Searching for the best lower bound from a fixed number of operators: one C–H σ bond and one C–S σ bond of the molecule C₂H₆S₂ (SMILES SCCS) with its C3–S4 bond stretched to 2.10 Å

The molecule C₂H₆S₂ (SMILES SCCS, with its heavy atoms numbered from the left), with its C3–S4 bond stretched from 1.83 to 2.10 Å. Bond lengths in Å: C3–H8 1.09. We keep 4 electrons in 4 delocalized RHF/cc-pVDZ orbitals, named by their main parts, and freeze the other 46. Filled in the mean field: 1 = σ(C3–H8) + σ(C3–S4), 2 = σ(C3–H8) − σ(C3–S4). Empty: 3 = σ*(C3–S4), 4 = σ*(C3–H8).

Let a_p and b_p remove an up and a down electron from orbital p, and E_pq = a_p†a_q + b_p†b_q. Then H = Σ h_pq E_pq + ½ Σ (pq|rs) (E_pq E_rs − δ_qr E_ps) is defined by these rounded integrals, with h_pq = h_qp and (pq|rs) = (qp|rs) = (rs|pq). Any others are set to zero. That can drop small repulsion integrals, apart from their mean field, which we add to h. With that and the rounding, this H is only a model of the active space. Energies are in millihartree.
h11 = −2123, h22 = −1736, h33 = −1362, h44 = −1201, h12 = −44, h13 = −137, h14 = −128, h23 = 197, h24 = −20, h34 = −33
(11|11) = 633, (11|22) = 416, (11|33) = 420, (11|44) = 596, (22|22) = 461, (22|33) = 446, (22|44) = 388, (33|33) = 484, (33|44) = 396, (44|44) = 631
(12|12) = 79, (13|13) = 42, (14|14) = 125, (23|23) = 111, (24|24) = 39, (34|34) = 22
(11|12) = 80, (11|13) = 58, (11|14) = 27, (11|23) = −93, (11|24) = −13, (11|34) = 25, (22|12) = −36, (22|13) = 22, (22|14) = 46, (22|23) = −20, (22|24) = 20, (22|34) = −3, (33|12) = −38, (33|13) = 45, (33|14) = 83, (33|23) = −48, (33|24) = 33, (44|12) = 100, (44|13) = 43, (44|23) = −111, (44|24) = −12, (44|34) = 11
(12|13) = −8, (12|14) = −27, (12|23) = −36, (12|24) = −9, (12|34) = −4, (13|14) = 31, (13|23) = −41, (13|24) = 2, (13|34) = 16, (14|23) = −31, (14|24) = 56, (14|34) = −4, (23|24) = −19, (23|34) = 6, (24|34) = −18

E₀ is the lowest energy of this finite-basis H for 4 electrons with total spin 0. ⟨H⟩ is linear in the moments γ_pq = ⟨E_pq⟩ and Γ(pq|rs) = ⟨E_pq E_rs⟩ − δ_qr γ_ps, the spin-free one- and two-electron reduced density matrices (RDMs). As H is real, we can take the state to be real, with γ_pq = γ_qp and Γ(pq|rs) = Γ(rs|pq) = Γ(qp|sr). Minimizing ⟨H⟩ over all values of the moments that meet a chosen set of necessary conditions is a semidefinite program, and gives a lower bound (the variational 2-RDM method, or bootstrap).

Our operators are the excitations E_pq, the triplet excitations M_pq = √6 b_p†a_q, the singlet pairs S_pq = b_q a_p + b_p a_q, the triplet pairs T_pq = √6 a_q a_p, the hole pairs S† and T†, and c_p = √2 a_p and c†. The square roots only clear fractions. Averaging a state over all directions of its spin leaves γ and Γ unchanged, so we always do so, for trial states too. Then γ and Γ determine the averages of our operators' products. Normal ordering gives
⟨E_pq†E_rs⟩ = δ_pr γ_qs + Γ(qp|rs)
⟨M_pq†M_rs⟩ = 3δ_pr γ_qs − Γ(qp|rs) − 2Γ(qs|rp)
⟨S_pq†S_rs⟩ = Γ(pr|qs) + Γ(ps|qr)
For holes, add 2δ_pq w_rs + 2δ_rs w_pq − δ_ps w_rq − δ_rq w_ps to each Γ(pq|rs), where w = δ − γ.

The N-representability conditions that we impose are:
- Sum rules, two for the number of electrons and one for the total spin: Σ γ_pp = 4, Σ_r Γ(pq|rr) = 3γ_pq and Σ_r Γ(pr|rq) = 0.
- Box bounds: 0 ≤ γ_pp ≤ 2, 0 ≤ Γ(pp|qq) ≤ 4, and any other γ is within ±1 and Γ within ±2.
- ⟨A†A⟩ ≥ 0 for each single operator A above.
- The square O†O has ⟨O†O⟩ ≥ 0 for every real combination O of the operators in a chosen basis, so that their moment matrix ⟨A†B⟩ is positive semidefinite. It has a block for each type of operator, and the constant 1 counts as type E. Complete blocks give the P (S, T), Q (S†, T†) and G (E, M) conditions.

This H is small enough to diagonalize, so we do that first. To make a trial state, we take the main kets of the exact lowest state, and optimize and round their amplitudes. This trial state, which we don't normalize, gives an upper bound. In its kets, pq creates the singlet pair a_p†b_q† + a_q†b_p†, and pp creates a_p†b_p†.
ψ = 200|11 22⟩ − 24|11 33⟩ − 14|22 44⟩ − 8|12 33⟩ + 7|12 44⟩ − 6|22 33⟩ − 5|11 44⟩ − 4|22 34⟩ + 3|11 34⟩ + 3|14 23⟩ + 3|33 44⟩ − 2|11 23⟩
Its energy is U ≈ −5152.978, and its correlation energy, counted from its first ket, is 35. The orbitals hold 1.98, 1.96, 0.04 and 0.02 electrons. By the gap we mean U minus the lower bound, and by a gain or loss a rise or fall of the lower bound. We also solve with complete blocks beforehand, and use that bound and E₀ to judge our progress and decide when to stop.

We start with these operators in the basis:
Complete blocks: S, T, T†
The bound is then −5665.

We may add 14 operators, and want the smallest gap. We first choose them greedily. At each step we look for single operators or small groups that would rule out the current minimizer, and shortlist them, mainly by cheap estimates that use ψ. We try each candidate by solving again, and keep the one that raises the bound most per operator. Those that we show or work through are picked afterwards: the winner, and a sample that favours large gains and violations. Choices are made before rounding, and ties or very near ties are broken arbitrarily. Gains, losses and computed bounds follow from the rounded gaps, so a very small gain or loss shows as zero. Moments, matrix entries, weights and other diagnostics are each rounded from unrounded values, so they can disagree in the last digits, or show as zero when small. Numbers are computed in floating point unless they are called proved. Proved bounds are rounded outwards, and the windows between them come from the printed numbers, as do percentages. By the minimizer we mean the optimal moments, taken near their analytic centre if they aren't unique.

In tables, O combines the new operators, and perhaps some already in the basis, so that its square has a negative average at the minimizer.

Steps 1 to 4, showing only what we keep:
step | gap | add | O | ⟨O†O⟩ | in ψ | gain
1 | 512 | S11†, S12† | S11† + S12† | −5.5 | 0.05 | 291
2 | 221.1 | S22† | S11† + S22† | −7.5 | 0.12 | 134.1
3 | 87.0 | S13† | S13† − 0.8 S22† | −0.42 | 0.052 | 22.7
4 | 64.3 | S33† | S22† − 0.8 S12† + 0.2 S33† | −0.19 | 0.010 | 13.0

The dual solution is a certificate: it writes ⟨H⟩ as the bound plus nonnegative terms, such as weighted squares. A term's slack is its value in ψ, so the slacks add up to the gap and show where the bound, or ψ, falls short. In a tight certificate, an operator's square can therefore have a large weight only if the operator nearly annihilates ψ. A certificate's split into squares isn't unique, so squares that we quote in different places can come from different splits. If a square averages to −v at the minimizer, forcing it up to zero should raise the bound by about kv²/2, where k is its stiffness. A new operator often gains more than that, since it allows other squares too. One extra solve gives the stiffness of every square: 1/k = gᵀ(∇²Φ)⁻¹g, where g is the gradient of that average with respect to the independent moments, and Φ = −μ Σ log det is the interior-point solver's barrier, summed over the blocks and scalar inequalities, at the central path's point with μ = gap/200.

Step 5. The gap is 51.3. We try 22 candidates, and show 9.
Slack in each block or other part of the certificate, leaving out any that rounds to zero: single operators 1, S 27, S† 3, T 10, T† 10.
Terms with most slack, taking at most one from each block: the square of S24 − 0.91 S44 − 0.79 S34 − 0.34 S13 + … with weight 84 has 14; the square of T34 + 0.18 T12 − 0.12 T13 − 0.11 T24 + … with weight 45 has 8.
The off-diagonal moments that lower the minimizer's energy most, relative to ψ, are Γ(14|23) = 0.60 (0.06 in ψ; coefficient −62 in ⟨H⟩, counting every term with this moment), Γ(14|14) = −0.30 (−0.14 in ψ; coefficient 125 in ⟨H⟩) and Γ(14|24) = −0.14 (−0.07 in ψ; coefficient 112 in ⟨H⟩).
add | lowest eigenvector of the enlarged matrix | eigenvalue −v | eigenvector's square in ψ | k | kv²/2 | gain
E14, E23, E32 | 0.9 E14 − 0.4 E23 − 0.3 E32 | −0.14 | 0.12 | 970 | 10 | 12.0
E14, E32 | E14 − 0.3 E32 | −0.11 | 0.14 | 940 | 5.7 | 8.2
E14, E32, E41 | E14 − 0.3 E32 + 0.1 E41 | −0.15 | 0.13 | 850 | 10 | 14.2
M12, M14 | 0.8 M12 + 0.6 M14 | −0.13 | 0.040 | 180 | 1.5 | 2.0
S14† | 0.7 S14† − 0.6 S12† − 0.3 S11† − 0.2 S22† + … | −0.15 | 0.012 | 270 | 3.0 | 4.3
S23† | 0.7 S23† − 0.5 S12† − 0.4 S11† + 0.3 S22† + … | −0.088 | 0.0092 | 290 | 1.1 | 5.0
S24† | 0.7 S24† − 0.6 S11† + 0.3 S22† − 0.2 S13† + … | −0.17 | 0.027 | 130 | 1.9 | 4.2
S34† | 0.8 S11† + 0.6 S13† + 0.1 S34† − 0.1 S12† + … | −0.029 | 0.034 | 2600 | 1.1 | 1.9
S44† | 0.8 S11† + 0.4 S12† + 0.3 S22† + 0.2 S44† + … | −0.12 | 0.032 | 2000 | 14 | 6.3
We keep S44†, which puts a singlet pair into σ*(C3–H8).

Step 6. The gap is 45.0. We try 22 candidates, and show 6.
The minimizer has Γ(12|41) = 0.10 (0.00 in ψ; coefficient −54 in ⟨H⟩), γ24 = −0.035 (0.000 in ψ; coefficient −40 in ⟨H⟩), γ22 = 1.937 (1.963 in ψ), γ44 = 0.06, Γ(11|22) = 3.867, Γ(11|24) = 0.008, Γ(11|44) = 0.01, Γ(12|21) = −1.94 and Γ(14|41) = 0.00. For O = M12 + 0.7 M14,
⟨O†O⟩ = [3γ22 − 2Γ(11|22) − Γ(12|21)] + 0.49[3γ44 − 2Γ(11|44) − Γ(14|41)] + 1.4[3γ24 − 2Γ(11|24) − Γ(12|41)] = 0.02 + 0.08 − 0.31 = −0.21, against 0.059 in ψ.
Adding M12 and M14 would give the enlarged matrix the lowest eigenvalue −0.15, whose eigenvector's square has stiffness 180, which suggests a gain of 2.0. They gain 2.5.
Other candidates:
add | eigenvector | −v | in ψ | k | kv²/2 | gain
E12, E24 | 0.9 E12 − 0.5 E24 | −0.024 | 0.020 | 690 | 0.2 | 0.5
E14, E23, E32 | 0.9 E14 − 0.4 E23 − 0.3 E32 | −0.13 | 0.10 | 1100 | 9.3 | 12.2
S14† | 0.7 S14† − 0.6 S12† − 0.3 S22† − 0.2 S11† + … | −0.17 | 0.009 | 240 | 3.5 | 4.5
S23† | 0.7 S23† − 0.7 S11† − 0.2 S22† − 0.1 S13† + … | −0.076 | 0.012 | 110 | 0.3 | 0.5
S24† | 0.7 S24† − 0.6 S11† + 0.3 S22† − 0.08 S13† + … | −0.21 | 0.026 | 130 | 2.9 | 5.3
We keep S24†. Since S24† puts an electron into the nearly full orbital 2, it nearly annihilates ψ, and its square averages to only 0.032 there. The new certificate has S24† in the square of S13† − 0.49 S24† − 0.48 S22† + 0.22 S11† + …, with weight 92, and its cross terms with S24† supply −39 of the coefficient −54 of Γ(12|14) in ⟨H⟩.

Step 7. The gap is 39.7. We try 22 candidates, and show 10.
(a) The minimizer has Γ(14|23) = 0.55 (0.06 in ψ; coefficient −62 in ⟨H⟩), γ22 = 1.94, γ33 = 0.06, γ44 = 0.05, Γ(14|32) = 0.00, Γ(14|41) = 0.00, Γ(23|23) = −0.28 and Γ(23|32) = 0.00. For O = E14 − 0.5 E23 − 0.3 E32,
⟨O†O⟩ = [γ44 + Γ(14|41)] + 0.25[γ33 + Γ(23|32)] + 0.09[γ22 + Γ(23|32)] − Γ(14|32) − 0.6Γ(14|23) + 0.3Γ(23|23) = 0.050 + 0.015 + 0.175 + 0.000 − 0.330 − 0.084 = −0.174, against 0.11 in ψ.
Adding E14, E23 and E32 would give eigenvalue −0.13 and stiffness 1300, so we expect 11. They gain 13.5.
(b) The minimizer has γ11 = 1.95 and Γ(14|14) = −0.25. For O = E14 − 0.3 E32 + 0.1 E41,
⟨O†O⟩ = [γ44 + Γ(14|41)] + 0.09[γ22 + Γ(23|32)] + 0.01[γ11 + Γ(14|41)] − 0.6Γ(14|23) + 0.2Γ(14|14) − 0.06Γ(14|32) = 0.050 + 0.175 + 0.020 − 0.330 − 0.050 + 0.000 = −0.135, against 0.15 in ψ.
Adding E14, E32 and E41 would give eigenvalue −0.13 and stiffness 1200, so we expect 10. They gain 14.4.
Gains from other candidates: E13 and E42 → 1.8; M12, M13 and M21 → 0.3; M12 and M24 → 0.2; M12, M24 and M31 → 0.3; M13, M21 and M42 → 0.3; S14† → 1.3; S23† → 0.9; S34† → 2.1.
We keep E14, E32 and E41. To see why E14 and E41 go together, note that E14|22 44⟩ = E41|11 22⟩. These kets have amplitudes −14 and 200 in ψ, so they cancel in E14 + 0.07 E41. Its square averages to 0.0050 in ψ, against 0.015 for E14 alone. The new certificate has E41 in the square of E14 − 0.12 E32 + 0.09 E41, with weight 240, and its cross terms with E41 supply 43 of the coefficient 125 of Γ(14|14) in ⟨H⟩.

Step 8. The gap is 25.27. We try 22 candidates.
Slack by part: E 5.0, S 11.6, S† 3.5, T 2.6, T† 2.6.
Terms with most slack: the square of S34 − 0.43 S24 − 0.32 S23 + 0.3 S13 + … with weight 142 has 6; the square of E14 − 0.12 E32 + 0.09 E41 with weight 240 has 5.
Off the diagonal, the energy is lowered most by Γ(14|23) = 0.23 (0.06 in ψ; coefficient −62 in ⟨H⟩), Γ(13|14) = −0.18 (−0.04 in ψ; coefficient 62 in ⟨H⟩), Γ(14|24) = −0.14 (−0.07 in ψ; coefficient 112 in ⟨H⟩) and γ13 = 0.019 (−0.001 in ψ; coefficient −274 in ⟨H⟩).
As a check, we then solve for each operator not yet in block E, with these gains: the constant → 0.00; E11 → 0.03; E12 → 0.64; E13 → 3.71; E21 → 0.25; E22 → 0.00; E23 → 4.49; E24 → 0.97; E31 → 2.74; E33 → 0.19; E34 → 0.00; E42 → 2.00; E43 → 0.01; E44 → 0.11.
And for each not yet in block S†: S14† → 2.37; S23† → 1.32; S34† → 3.15.
The best of these is also the best of our candidates. We keep E23. Since E23 puts an electron into the nearly full orbital 2, it nearly annihilates ψ, and its square averages to only 0.034 there. The new certificate has E23 in the square of E14 − 0.28 E23 − 0.15 E32 + 0.11 E41, with weight 169, and its cross terms with E23 supply −10 of the coefficient −62 of Γ(14|23) in ⟨H⟩.

Step 9. The gap is 20.78. We try 22 candidates, and show 9.
(a) The minimizer has Γ(13|14) = −0.16 (−0.04 in ψ; coefficient 62 in ⟨H⟩) and Γ(11|11) = 1.956 (1.974 in ψ). For A = S11†, B = S34† and C = S44†,
⟨A†A⟩ = 4 − 4γ11 + 2Γ(11|11) = 0.058
⟨A†B⟩ = 2Γ(13|14) = −0.316, ⟨B†B⟩ = 2 − γ33 − γ44 + Γ(33|44) + Γ(34|43) = 1.94
⟨A†C⟩ = 2Γ(14|14) = −0.32, ⟨B†C⟩ = −2γ34 + 2Γ(34|44) = 0.01, ⟨C†C⟩ = 4 − 4γ44 + 2Γ(44|44) = 3.92
So O = A + 0.2B + 0.08C has ⟨O†O⟩ = −0.017, against 0.054 in ψ.
Adding S34† would give eigenvalue −0.048 and stiffness 1900, so we expect 2.2. It gains 3.16.
(b) The minimizer has Γ(13|24) = −0.23 (−0.03 in ψ; coefficient 4 in ⟨H⟩) and Γ(13|14) = −0.16 (−0.04 in ψ; coefficient 62 in ⟨H⟩). For A = E24, B = E14, C = E31 and D = E32,
⟨A†A⟩ = γ44 + Γ(24|42) = 0.013
⟨A†B⟩ = Γ(14|42) = −0.003, ⟨B†B⟩ = γ44 + Γ(14|41) = 0.038
⟨A†C⟩ = Γ(13|24) = −0.23, ⟨B†C⟩ = Γ(13|14) = −0.16, ⟨C†C⟩ = γ11 + Γ(13|31) = 1.92
⟨A†D⟩ = Γ(23|24) = 0.09, ⟨B†D⟩ = Γ(14|23) = 0.22, ⟨C†D⟩ = γ12 + Γ(13|32) = 0.00, ⟨D†D⟩ = γ22 + Γ(23|32) = 1.94
So O = A + 0.8B + 0.2C − 0.1D has ⟨O†O⟩ = −0.068, against 0.085 in ψ.
Adding E24 and E31 would give eigenvalue −0.073 and stiffness 1500, so we expect 4.0. They gain 7.45, and separately they gain 3.20 and 2.58.
Gains from other candidates: E12 → 0.48; E13 → 2.53; E31 → 2.58; E44 → 0.41; M12 and M24 → 0.25; S14† → 2.50; S23† → 1.35.
We keep E24 and E31. The new certificate has E31 in the square of E14 + 0.67 E24 − 0.24 E23 + 0.07 E31 + …, with weight 173, and its cross terms with E31 supply 26 of the coefficient 62 of Γ(13|14) in ⟨H⟩.

Step 10. The gap is 13.33. We try 14 candidates, and show 8.
Slack by part: E 2.3, S 6.7, S† 3.1, T 0.6, T† 0.6.
Terms with most slack: the square of S34 + 0.88 S14 − 0.41 S24 + 0.4 S13 + … with weight 83 has 2.9; the square of E14 + 0.67 E24 − 0.24 E23 + 0.13 E41 + … with weight 173 has 2.3; the square of S13† + 0.36 S11† − 0.36 S12† − 0.32 S22† + … with weight 91 has 1.7.
Off the diagonal, the energy is lowered most by Γ(14|33) = −0.04 (0.00 in ψ; coefficient 166 in ⟨H⟩), γ23 = −0.031 (−0.017 in ψ; coefficient 394 in ⟨H⟩), Γ(14|24) = −0.11 (−0.07 in ψ; coefficient 112 in ⟨H⟩) and Γ(23|44) = 0.017 (0.000 in ψ; coefficient −222 in ⟨H⟩).
The minimizer has Γ(12|13) = 0.039 (0.00 in ψ; coefficient −16 in ⟨H⟩), γ11 = 1.971, γ22 = 1.946, γ33 = 0.052, Γ(11|11) = 1.967, Γ(22|33) = 0.007 and Γ(23|32) = −0.002. For O = S23† − 0.8 S11†,
⟨O†O⟩ = [2 − γ22 − γ33 + Γ(22|33) + Γ(23|32)] + 0.64[4 − 4γ11 + 2Γ(11|11)] − 3.2Γ(12|13) = 0.007 + 0.032 − 0.125 = −0.086, against 0.025 in ψ.
Adding S23† would give eigenvalue −0.075 and stiffness 110, so we expect 0.31. It gains 1.02.
Other candidates:
add | eigenvector | −v | in ψ | k | kv²/2 | gain
E13 | 0.8 E13 − 0.5 E23 + 0.3 E14 + 0.3 E24 + … | −0.020 | 0.010 | 2300 | 0.46 | 1.21
E21 | 0.8 E24 + 0.5 E21 − 0.3 E14 − 0.1 E23 + … | −0.017 | 0.011 | 5200 | 0.75 | 0.65
E33 | 0.9 E14 + 0.3 E33 + 0.3 E24 + 0.09 E41 + … | −0.014 | 0.015 | 5800 | 0.57 | 0.94
E34 | 0.6 E24 − 0.5 E14 + 0.4 E34 − 0.4 E23 + … | −0.0063 | 0.0051 | 3100 | 0.06 | 0.10
E42 | 0.7 E14 + 0.6 E24 − 0.3 E23 + 0.07 E42 + … | −0.011 | 0.0067 | 22000 | 1.3 | 2.16
S14† | 0.7 S14† − 0.6 S22† − 0.3 S11† − 0.2 S12† + … | −0.11 | 0.006 | 140 | 0.85 | 2.66
S34† | 0.7 S11† − 0.5 S24† − 0.3 S22† + 0.1 S34† + … | −0.023 | 0.018 | 3600 | 1.0 | 1.31
We keep S14†.

With 14 operators added, the bound is −5163.65 and the gap is 10.67.

Later choices can make earlier ones redundant, so we next try swaps. We take out each of the added operators in turn, try up to 20 likely others in its place, and list the best of them. For up to seven rounds we make the best swap, unless it gains very little. After the first round, a table may show only the best swap and a random sample of the others.

Swap 1. The gap is 10.67.
take out | gap without it | put in | gap then
E14 | 15.78 | E13 | 13.90
E23 | 15.46 | E13 | 11.70
E24 | 15.73 | E13 | 12.11
E31 | 13.61 | E42 | 10.68
E32 | 20.18 | E42 | 17.89
E41 | 17.67 | E42 | 15.67
S11† | 154.0 | S23† | 149.7
S12† | 234.3 | S23† | 227.7
S13† | 43.5 | S23† | 20.07
S14† | 13.33 | E42 | 11.17
S22† | 152.6 | E12 | 148.8
S24† | 14.83 | E21 | 11.12
S33† | 13.22 | S23† | 11.10
S44† | 14.56 | E42 | 11.22
These swaps would gain very little, if anything, so we stop.

A greedy search favours the blocks that it has already opened. So for each block that lacks more than 4 operators at the start, we also try filling it first, and using the others only once it stops gaining. In both stages we undo any last steps that gain little per operator. These are the operators picked, with the gap after each:
Block E first: E12 and E21 → 294.3; E11 and E22 → 84.5; E23 → 53.4; E14 and E32 → 35.0; E41 → 29.42; E13 → 24.23; E33 → 18.66; E31 → 14.14; E24 → 10.03; E42 → 7.10; the constant → 5.75.
Block M first: M11 and M12 → 226.0; M21 → 87.5; M23 → 68.6; M13 → 51.7; M14 → 44.7; M41 → 41.7; M33 → 40.0; M31 → 38.4; M24 → 37.3; M42 → 36.7; E14, E23 and E32 → 25.19.
Block S† first: S11† and S12† → 221.1; S22† → 87.0; S13† → 64.3; S33† → 51.3; S44† → 45.0; S24† → 39.7; S34† → 37.6; S14† → 36.9; E14 and E32 → 24.94; E23 and E41 → 15.78; E24 → 11.86.
We also try a beam search, with a tighter shortlist. It extends each basis by only its most promising candidates, and keeps the best four such bases of each size, counting those with equal gaps as one. It ends with the same operators as the greedy search.

We can also work downwards, by completing blocks and then repeatedly dropping the new operators that the certificate needs least, until few enough are left:
blocks completed | new operators | gap with them all | left after pruning | gap
E | 17 | 5.42 | 1, E12, E13, E14, E21, E22, E23, E24, E31, E32, E33, E41, E42, E44 | 5.75
all | 51 | 1.188 | 1, E12, E13, E14, E22, E23, E24, E32, E33, E41, E42, M13, M23, M31 | 152.3
We also try completing block M, but even that doesn't beat the greedy choice, so we don't prune it.

The best choice that we kept is the constant, E12, E13, E14, E21, E22, E23, E24, E31, E32, E33, E41, E42 and E44, with a gap of 5.75 against the greedy 10.67. It has 6 operators in common with the greedy choice.

Completing every block, which gives all of P, Q and G, would leave a gap of 1.188. Adding the T1 and T2 conditions as well, ⟨O†O + OO†⟩ ≥ 0 for every cubic O, would leave 0.142.

The sum-of-squares certificate for the conditions that we chose, rounded to rational numbers and verified in exact arithmetic, proves E₀ ≥ −5158.73. These are some of its main squares:
weight | operator | slack
272 | E14 + 0.43 E24 + 0.21 E13 + 0.15 E33 + … | 0.3
194 | S44 + 0.09 S11 + 0.07 S12 − 0.05 S23 + … | 0.2
149 | E23 + 0.44 E22 + 0.39 E33 − 0.85 + … | 0.4
127 | S33 + 0.13 S22 − 0.09 S12 − 0.07 S23 + … | 0.2
123 | S34 − 0.17 S24 + 0.12 S13 + 0.06 S23 + … | 0.5
83 | E22 + 0.96 E33 − 0.54 E12 − 2 + … | 0.7
Note that S44|22 44⟩ = S11|11 22⟩. These kets have amplitudes −14 and 200 in ψ, so they cancel in S44 + 0.07 S11. Its square averages to 0.012 in ψ, against 0.032 for S44 alone.

With the trial state, we have proved −5158.73 ≤ E₀ ≤ −5152.97, a window of 5.76, or 16% of ψ's correlation energy. Our earlier diagonalization gave E₀ ≈ −5153.12, so the lower bound is off by 5.61 and the upper by 0.15.